Torsional levels of pyrazole-4-carbaldehyde

Let φ be the C–C–C–O dihedral angle of pyrazole-4-carbaldehyde (SMILES O=Cc1cn[nH]c1). In cm⁻¹, on 2π-periodic functions,

H = −(d/dφ)F(d/dφ) + V, F = 2.08 + 0.09 cos 2φ,
V = 1441 + 75 cos φ − 1398 cos 2φ − 11 cos 3φ + 21 cos 4φ.

V was fitted to MP2/def2-TZVP energies along a relaxed scan (rms error 3 cm⁻¹), and F to the inverse reduced moment of inertia; the rounded numbers define H. Let E₀ < E₁ < … be the levels whose states are even in φ. Bound the ground level E₀ and the spacings above it, and find what they prove about the shape of pyrazole-4-carbaldehyde. All claims are about this model, not about experiment.

Bounds, including derived ones, the tabulated min U and any figure marked "at least", are rounded outwards (lower ones down, upper ones up). Percentages come from the printed numbers.

Between 0° and 180°, V peaks at 89° (2861.0). The well at 0° has V = 128.000 and V″ = 5280.00, so its harmonic quantum is √(2·2.17000·5280.00) = 151.378 and its harmonic ground level 203.689. The well at 180° has V = 0.000 and V″ = 5232.00, so its harmonic quantum is √(2·2.17000·5232.00) = 150.688 and its harmonic ground level 75.344.

For any S(φ), Barta's inequality with exp S gives E₀ ≥ min U, where U = V − (FS′)′ − FS′². A cosine series S makes U a polynomial in cos φ, whose minimum is checked by Sturm's theorem.

S = −29.5 cos φ gives U ≈ 555.5 + 15.0 cos φ − 532.1 cos 2φ − 15.0 cos 3φ + 40.6 cos 4φ, with the minima 64.0 at 0° and 64.0 at 180°.

S = −29.53 cos φ + 1.22 cos 2φ gives a U with the minima 74.510 at 0° and 74.466 at 173°.

S = −33.38174 cos φ + 1.24257 cos 2φ + 0.432073 cos 3φ gives a U with the minima 74.78552 at 0°, 74.78553 at 168° and 74.78550 at 180°.

cosines in S | best min U found | distance to the upper bound 74.787584, relative to the zero-point energy 74.8 | time
1 | 63.9 | 15% | 60 ms
2 | 74.46 | 0.44% | 100 ms
3 | 74.7854 | 0.0029% | 200 ms
4 | 74.787556 | 3.7×10⁻⁵% | 300 ms

Excited levels need another argument. Keep cos mφ for m ≤ M. Within the omitted waves H ≥ 1.99m², and only the first 4 of them couple back, so a finite matrix bounds every level from below. That floor passes E₁ only from m ≈ √(203.1/1.99) = 10.1. The upper ends are Ritz values, and the results after this table use M = 36. Rows that would repeat the one above are left out.

M | E₀ | E₁ | time
6 | [−270, 131] | [−211, 261] | 8 ms
12 | [−36, 77] | [40, 206] | 9 ms
18 | [74.746, 74.800] | [203.026, 203.107] | 10 ms
24 | [74.787570, 74.787593] | [203.094271, 203.094298] | 20 ms
30 | [74.787583, 74.787584] | [203.094287, 203.094288] | 20 ms

In this table Barta's bound with 4 cosines is passed at M = 24. The lowest harmonic level, 75.344, is too high by at least 0.55.

With E₁ in [203.094287, 203.094288], the spacing E₁ − E₀ is 128.30 to 128.31. The same truncation works in the other sector, where the bounds are subtracted before rounding. Among sin mφ, the lowest level is 148.80 to 148.81 above E₀. E₀ is about 2786.2 below the lowest peak, at 89°.

Which levels belong to the well at 0°? A Ritz vector's residual, over the certified distance to the neighbouring levels, bounds the error in any probability (Davis–Kahan), here by 8×10⁻⁸. The weights from 0° to 89°, with its symmetric images, are:

level | energy | weight
E₀ | [74.787583, 74.787584] | ≤ 0.001
E₁ | [203.094287, 203.094288] | ≥ 0.999

So E₁ is the first of these levels to lie mostly in that range, and it is below the well's rim, 2861.0. That conformer of pyrazole-4-carbaldehyde is 128.30 to 128.31 cm⁻¹ above the ground level. Against the well at 180°, the minima alone would say 128.00, and the harmonic levels 128.35.

Gaps and ratios use the printed bounds unless stated. Intermediate decimals and uncertified values are each rounded from full precision, but the harmonic levels and the differences between wells use the printed ones.